⁵¹Cr in the s1/2–d3/2–f7/2 shell model with a Gaussian force, spin 9/2

⁵¹Cr is modelled as ten protons and 13 neutrons outside an inert ²⁸Si core, in the finite basis of the orbits 1s1/2, 0d3/2 and 0f7/2 at ε = 0, 1.3 and 3.6 MeV. They interact only through the force v exp(−r₁₂²/b²), for oscillator orbitals of length b, with v = −30, −30, 6 and 6 MeV in triplet-even, singlet-even, triplet-odd and singlet-odd states. Bound E, the lowest of the 216 levels with spin I = 9/2 and either parity.

After allowing for any numerical error, bounds are rounded outwards (lower ones down, upper ones up). Gaps come from the printed numbers.

Some diagonal elements of the interaction V, in MeV:
d3/2–d3/2, J = 0…3: −1.40, −1.21, −0.35, −1.93
d3/2–f7/2, J = 2…5: −2.39, −1.29, −0.73, −1.81 (T = 0) and 0.34, −0.12, 0.11, −1.45 (T = 1)
f7/2–f7/2, J = 0…7: −1.79, −0.94, −0.65, −0.77, −0.28, −0.79, −0.14, −1.94
Between J = 0 pairs in s1/2, d3/2, f7/2, V ≈ [−2.44, −0.66, −0.78; −0.66, −1.40, −1.71; −0.78, −1.71, −1.79].

Average over all determinants of protons (s1/2)² (d3/2)⁴ (f7/2)⁴, neutrons (s1/2)² (d3/2)⁴ (f7/2)⁷. Pair counts times means of the unrounded V, isospin 0 then 1, are 3·(−2.4413) + 3·(−2.4413) for s1/2–s1/2, 8·(−1.6679) + 24·(−0.3706) for s1/2–d3/2, 11·(−1.3115) + 33·(−0.2994) for s1/2–f7/2, 10·(−1.7175) + 18·(−0.5284) for d3/2–d3/2, 22·(−1.4869) + 66·(−0.4405) for d3/2–f7/2 and 15.75·(−1.2783) + 39.25·(−0.3351) for f7/2–f7/2. With Σε = 50, this centroid, taken without regard to spin, is −132.95.

H is the sum over 253 pairs of V + (ε₁ + ε₂)/22, whose lowest eigenvalues, with their (J, T), are at least −3.835 (0⁺, 1), −3.186 (1⁺, 0), −2.417 (1⁺, 0), −2.170 (2⁻, 0), −1.950 (3⁺, 0) and −1.919 (4⁻, 0). So E ≥ 253·(−3.835) ≥ −970.26. By Sasaki's bound one pair state holds at most (23 − 1)/2 = 11 pairs, so filling the multiplets gives E ≥ 33·(−3.835) + 33·(−3.186) + 33·(−2.417) + 55·(−2.170) + 77·(−1.950) + 22·(−1.919) ≥ −623.18.

Minimizing ⟨H⟩ over two-body density matrices that obey necessary conditions gives a lower bound. Coupled to good angular momentum, the matrix has 47 entries, with ⟨I²⟩ = 99/4 (which fixes the spin only on average) and ⟨T²⟩ ≥ 15/4. D, Q and G require ⟨O†O⟩ ≥ 0 for O = aa, a†a† and a†a, and T1 and T2 require ⟨O†O + OO†⟩ ≥ 0 for a†a†a† and a†a†a, in blocks labelled by the rank, parity and isospin of O. Where a row's optimum clearly violates a block not yet imposed, one is named. The last row gives up isospin averaging, to fix exactly Z = 10 valence protons.
conditions | blocks, largest size | E ≥ | gap | violated eigenvalue | time
D | 18, 4 | −809.90 | 35342% | G(1⁺, 0): −54 | 30 ms
DQ | 36, 4 | −146.94 | 632% | G(3⁺, 0): −0.27 | 50 ms
DG | 42, 5 | −141.67 | 357% | Q(5⁺, 0): −0.16 | 70 ms
DQG | 60, 5 | −138.62 | 197% | T2(9/2⁻, 1/2): −0.085 | 80 ms
+T1 | 93, 13 | −138.62 | 197% | T2(9/2⁻, 1/2): −0.085 | 0.2 s
+T2 | 132, 38 | −137.42 | 134% | – | 0.6 s
+sharp Z | 144, 76 | −136.48 | 85% | – | 8 s
From above, diagonalization in the better parity sector (376 states, 0.5 s) gives −134.86. So −136.48 ≤ E ≤ −134.86 MeV, with the lower bound from the +sharp Z row, whose own certificate isn't printed. Gaps to that upper bound are shares of 1.91 MeV, the trial state's gain below the centroid.

In the trial state, the DQG certificate's squares make up its gap of 3.76 MeV (G 71%, Q 29%). Of its 24 G blocks, these matter most. Listed, from unrounded values, are the lowest eigenvalue at the DQ optimum, the MeV lost if the block is dropped, its squares' value in the trial state, and the main transitions in its leading square.
block | eigenvalue | loss | value | transitions
(7⁺, 0) | −0.20 | 0.43 | 1.45 | 100% f7/2→f7/2
(3⁺, 0) | −0.27 | 0.33 | 0.32 | 71% f7/2→f7/2, 29% d3/2→d3/2
(5⁺, 0) | −0.23 | 0.31 | 0.38 | 100% f7/2→f7/2
(2⁻, 0) | −0.22 | 0.22 | 0.15 | 94% f7/2→d3/2, 6% d3/2→f7/2
(1⁺, 0) | −0.23 | 0.19 | 0.03 | 82% d3/2→d3/2, 13% s1/2→s1/2
(3⁻, 0) | −0.22 | 0.12 | 0.16 | 75% f7/2→s1/2, 20% f7/2→d3/2
(5⁻, 0) | −0.22 | 0.12 | 0.19 | 91% f7/2→d3/2, 9% d3/2→f7/2

The orbits' occupations (uncertified), and the number of pairs in the fullest J = 0 isotriplet:
optimum | s1/2 | d3/2 | f7/2 | pairs
DQ | 3.75 | 7.38 | 11.87 | 7.28
DQG | 3.97 | 7.82 | 11.22 | 3.55
+T1 | 3.97 | 7.82 | 11.22 | 3.55
+T2 | 3.98 | 7.83 | 11.19 | 3.22
diagonalization | 3.99 | 7.95 | 11.06 | 3.00

With ⟨H⟩ ≤ −134.86 added, the last rung proves that the lowest state has, on average, 3.66 to 4.00 nucleons in s1/2, 7.27 to 8.00 in d3/2 and 10.99 to 11.77 in f7/2.